Barta's bound for the Heisenberg model on a 13-site fragment of the honeycomb lattice

For 13 spins 1/2, H = Σ Sᵢ·Sⱼ over 12 bonds: 1–2, 2–5, 3–4, 3–6, 5–6, 5–7, 7–8, 8–9, 8–11, 9–12, 10–11, 12–13. Bound the lowest energy E with total Sᶻ = 1/2, and the step from E to the lowest energy with Sᶻ = 3/2.

Bounds are rounded outwards (lower ones down, upper ones up) unless marked “about”. Errors and the step's range come from the printed bounds.

Rotating the sublattice {1,3,5,8,10,12} by π about z (Marshall) makes every exchange element −1/2, so E ≥ min Hψ/ψ for any ψ > 0 on the 1716 configurations with 6 spins down. By Lieb–Mattis the ground state has spin (7 − 6)/2 = 1/2, so E is its energy. If a counts antiparallel bonds, ψ = 1 has Hψ/ψ = 3 − a. As a is at most 12 and averages 12×2×6×7/(13×12) = 84/13, −9 ≤ E ≤ −3.461.

Take ψ = tᵃ with t = 1.38. Exchanging an antiparallel bond's spins adds −½t^(the change in a) to the diagonal energy. The worst configuration at each a:
a | configurations | down spins of the worst | Hψ/ψ
12 | 1 | {1,3,5,8,10,12} | −3 − ½(4t⁻¹ + 2t⁻² + 6t⁻³) ≥ −6.116
11 | 10 | {2,3,5,8,10,12} | −2.5 − ½(t + 5t⁻¹ + 2t⁻² + 3t⁻³) ≥ −6.098
10 | 47 | {2,3,5,8,11,12} | −2 − ½(2t + 6t⁻¹ + 2t⁻²) ≥ −6.080
9 | 136 | {1,3,5,7,10,12} | −1.5 − ½(t³ + t + 1 + 5t⁻¹ + t⁻²) ≥ −6.079
8 | 272 | {2,3,5,9,10,12} | −1 − ½(t³ + 4t + 2t⁻¹ + t⁻²) ≥ −6.062
7 | 374 | {2,4,5,7,10,12} | −0.5 − ½(2t³ + 3t + 1 + t⁻¹) ≥ −6.061
6 | 382 | {1,3,6,8,9,11} | −½(2t³ + t² + 3t) ≥ −5.651
5 | 286 | {1,3,4,7,8,9} | 0.5 − ½(2t³ + 2t² + t) ≥ −4.723
4 | 141 | {3,5…9} | 1 − ½(2t³ + t² + t) ≥ −3.271
3 | 60 | {1,2,5,7,8,9} | 1.5 − ½(2t³ + t²) ≥ −2.081
2 | 5 | {3,4,6,9,12,13} | 2 − ½(2t³) ≥ −0.629
1 | 2 | {1…6} | 2.5 − ½(t³) ≥ 1.185
So E ≥ −6.116. Raising t worsens the row a = 9, and lowering it a = 12. Numerically, those values of a hold 24% and 8.8% of the true state's weight.

For comparison, H is the sum of the stars of 1, 2 and 3 bonds around {1,3,5,8,10,12}, with the minima −(1 + 2)/4, −(2 + 2)/4 and −(3 + 2)/4, so E ≥ −2×0.75 − 2×1 − 2×1.25 = −6.

The eigenvector certifies −5.46388 ≤ E ≤ −5.46387. Barta's and Rayleigh's bounds, each optimized, with parameters counted after symmetry and errors relative to that upper end:
  tᵃ (1 parameter): −6.095 (12%) and −5.063 (7.3%)
  a factor per bond and site (12 parameters): −5.788 (5.9%) and −5.322 (2.6%)
  + pairs at distance 2 (19 parameters, 0.2 s): −5.707 (4.4%) and −5.405 (1.1%)
  + all pairs (41 parameters, 0.5 s): −5.565 (1.9%) and −5.4598 (0.074%)
Rayleigh's best t is about 1.756, and at its unrounded value Barta's bound is about −9.6.

With 5 spins down, such functions give [−5.059, −4.928]. So by them alone the step lies between −5.059 + 5.4598 = 0.4008 and −4.928 + 5.565 = 0.637. That sector's eigenvector certifies [−4.93431, −4.93430], and the two eigenvectors narrow the difference to [0.52956, 0.52958].